Delsarte–Yudin and Cohn–Woo three-point bounds for 42 particles on the sphere S⁴ with the Riesz repulsion 1/√r

N = 42 classical particles lie on the unit sphere in ℝ⁵, and r is the chord between two. The energy E sums 1/√r over all 861 pairs, and E₀ is its minimum.

Bounds are rounded outwards (lower ones down, upper ones up). The percentages that pairs and triples leave or close come from the printed bounds.

With t = x·y = 1 − r²/2, a pair has f(t) = 1/(2 − 2t)^(1/4). The zonal polynomials of S⁴ are P₁ = t, P₂ = (5t² − 1)/4, P₃ = (7t³ − 3t)/4, P₄ = (21t⁴ − 14t² + 1)/8, P₅ = (33t⁵ − 30t³ + 5t)/8, P₆ = (429t⁶ − 495t⁴ + 135t² − 5)/64, … By the addition theorem, each structure factor S_k = 1 + (1/21) Σ_pairs P_k(t) is a sum of squares. For h = Σ c_k P_k,
E = 882 c₀ − 21 h(1) + Σ_pairs (f − h) + 21 Σ_(k≥1) c_k S_k,
so E₀ ≥ 882 c₀ − 21 h(1) if h ≤ f and c₁, c₂, … ≥ 0.

Where should h touch f? The uniform moments are ⟨t^j⟩ = 0, 1/5, 0, 3/35, 0, 1/21, … If S₁ to S_m vanished, a particle's 41 partners would have Σ t^j = 42⟨t^j⟩ − 1 = −1, 37/5, −1, 13/5, −1, 1, … up to j = m. Rule m, the Gauss or Radau quadrature for these sums, puts w partners at each root t of a polynomial. As f's derivatives are nonnegative, its Hermite interpolant there is an h ≤ f. Each has c_k ≥ 0, and proves E₀ ≥ 21 Σ w f. The last column is the rule's own 1 + Σ w P_(m+1)(t), which no real configuration can make negative. All entries are calculated from the unrounded t and w.
m | polynomial | t (w) | f(t) | lower bound | S_(m+1)
1 | 41t + 1 | −0.024 (41) | 0.8358 | 719.6 | −9.2
2 | (t + 1)(25t − 4) | −1 (6.52), 4/25 (34.48) | 0.7071, 0.8784 | 732.83 | −9.4
3 | 45t² + 5t − 8 | −0.481 (19), 0.370 (22) | 0.7623, 0.9438 | 740.17 | −3.1
4 | (t + 1)(28t² − 3t − 4) | −1 (1.71), −0.328 (21.47), 0.435 (17.82) | 0.7071, 0.7833, 0.9700 | 741.563 | −2.1
5 | 77t³ + 35t² − 23t − 5 | −0.740 (6.1), −0.186 (19.68), 0.471 (15.22) | 0.7322, 0.8057, 0.9862 | 742.006 | 1.1
At m = 6, the rule has a root outside (−1, 1). Rule 5 has S₇ = 3.8, S₈ = 0.70, S₉ = −1.0, S₁₀ = 1.3, S₁₁ = 1.3. Imposing S_k ≥ 0 up to k = 20 gives 742.042.

For an explicit h of degree 5, round the nodes to −0.7, −0.7, −0.2, −0.2, 0.5, 0.5 (doubled where h is tangent). Calculated unrounded and shown to 6 decimals, f's divided differences are
order 0: 0.736428, 0.736428, 0.803428, 0.803428, 1, 1
order 1: 0.108298, 0.134001, 0.167381, 0.280817, 0.5
order 2: 0.051405, 0.06676, 0.162051, 0.313119
order 3: 0.030709, 0.079409, 0.215812
order 4: 0.040583, 0.113669
order 5: 0.060905
h = 0.736428 + 0.108298(t + 0.7) + 0.051405(t + 0.7)² + 0.030709(t + 0.7)²(t + 0.2) + 0.040583(t + 0.7)²(t + 0.2)² + 0.060905(t + 0.7)²(t + 0.2)²(t − 0.5)
= 0.840633 + 0.207659t + 0.126931t² + 0.115331t³ + 0.11976t⁴ + 0.060905t⁵
= 0.876285 + 0.271587 P₁ + 0.165416 P₂ + 0.097542 P₃ + 0.045623 P₄ + 0.014765 P₅.
Here f − h = (t + 0.7)²(t + 0.2)²(t − 0.5)² f⁽⁶⁾(ξ)/720 ≥ 0, h(1) = 1.471218 and E₀ ≥ 741.98.

Could real particles follow rule 5? Call its shells A, B, C. The polynomials ℓ_a = Σ ℓ_ak P_k that are 1 on shell a and 0 on the others are 0.1674 − 0.4254 P₁ + 1.1936 P₂, 0.4085 − 0.7372 P₁ − 2.1981 P₂, 0.4241 + 1.1626 P₁ + 1.0045 P₂. Sums of their products would be uniform averages, so a pair in shell c, at t, would carry 42 Σ ℓ_ak ℓ_bk P_k(t)/n_k − ℓ_a(1)δ_bc − ℓ_b(1)δ_ac triangles with the other sides a and b, where n_k = 1, 5, 14 counts harmonics. The table uses the unrounded t and ℓ, and takes each triangle on one of its sides.
ab on c | Gram determinant | count
AA on A | −1.451 | 0.036
AB on A | −0.333 | 0.035
AC on A | 0.199 | 5.025
BB on A | 0.332 | 9.921
BC on A | 0.326 | 9.727
CC on A | −0.32 | 0.469
BB on B | 0.883 | 8.216
BC on B | 0.741 | 7.394
CC on B | 0.438 | 4.814
CC on C | 0.543 | 7.808
The count is positive, although a negative determinant forbids the triangle, for AA on A, AB on A and CC on A.

For three distinct particles x, y, z let u = x·y, v = x·z, p = y·z − uv and q = (1 − u²)(1 − v²). The zonal polynomials of the azimuths about x become Q₀ = 1, Q₁ = p, Q₂ = (4p² − q)/3, Q₃ = 2p³ − pq, Q₄ = (16p⁴ − 12p²q + q²)/5, Q₅ = (16p⁵ − 16p³q + 3pq²)/3, … Averaged over triples, M_k[i, j] = 40⟨u^i v^j Q_k⟩ + ⟨u^(i+j) (1 − u²)^k⟩ is positive semidefinite, by the same addition theorem, and the Gram determinant requires q ≥ p². A semidefinite program adds this up to total degree D, and interval arithmetic verifies its bound.
D | moments | nearest shells t (w) with w > 0.06, uncertified | lower bound | seconds
10 | 66 | −0.78 (4.4), −0.39 (7.7), −0.11 (14.2), 0.48 (14.7) | no gain | 0.7
12 | 101 | −0.78 (4.4), −0.4 (7.4), −0.12 (14.1), 0.1 (0.5), 0.48 (14.6) | 742.044 | 3.6
14 | 146 | …, −0.58 (1.9), −0.32 (9), −0.09 (11.5), 0.36 (1.1), 0.48 (13.6) | 742.055 | 7.2
16 | 203 | …, −0.38 (5.9), −0.2 (10.1), 0.002 (5.7), 0.39 (1.5), 0.49 (13) | 742.0676 | 26

The best of 1000 numerical descents has, numerically, 11 kinds of site, with t from −0.911 to 0.576. Its verified energy gives 742.0676 ≤ E₀ ≤ 742.1591. Random positions average 759.05, so the correlation energy (the amount that the upper bound saves) is 16.89. Pairs alone leave 0.69% of the correlation energy. Triples close 0% of that at D = 10, 1.7% at D = 12, 11.1% at D = 14 and 21.9% at D = 16, leaving 0.54%.

At D = 16 the gain over pairs (uncertified) falls to 90% without M₀, 21% without M₁, 28% without M₂, 34% without M₃, 77% without M₄ and 60% without M₅. It stays above 95% without q ≥ p². These tests don't cover the other constraints. S₁ to S₉ are 0, 0.00016, 0, 0.0035, 0.00025, 1.5, 3.0, 0.64, 0.087 in the relaxed optimum (where 0 means under 10⁻⁴) and 4.1×10⁻⁹, 0.00012, 0.00079, 0.013, 0.027, 1.8, 2.6, 0.48, 0.41 in the trial. On the trial, the certificate's slack comes from penalized triangles (26%), M₄ (19%), M₃ (18%), M₅ (13%), M₂ (10%) and smaller terms (14%). No pair's slack can exceed the gap, so interval bounds on it show that a ground state has every r ≥ 0.28.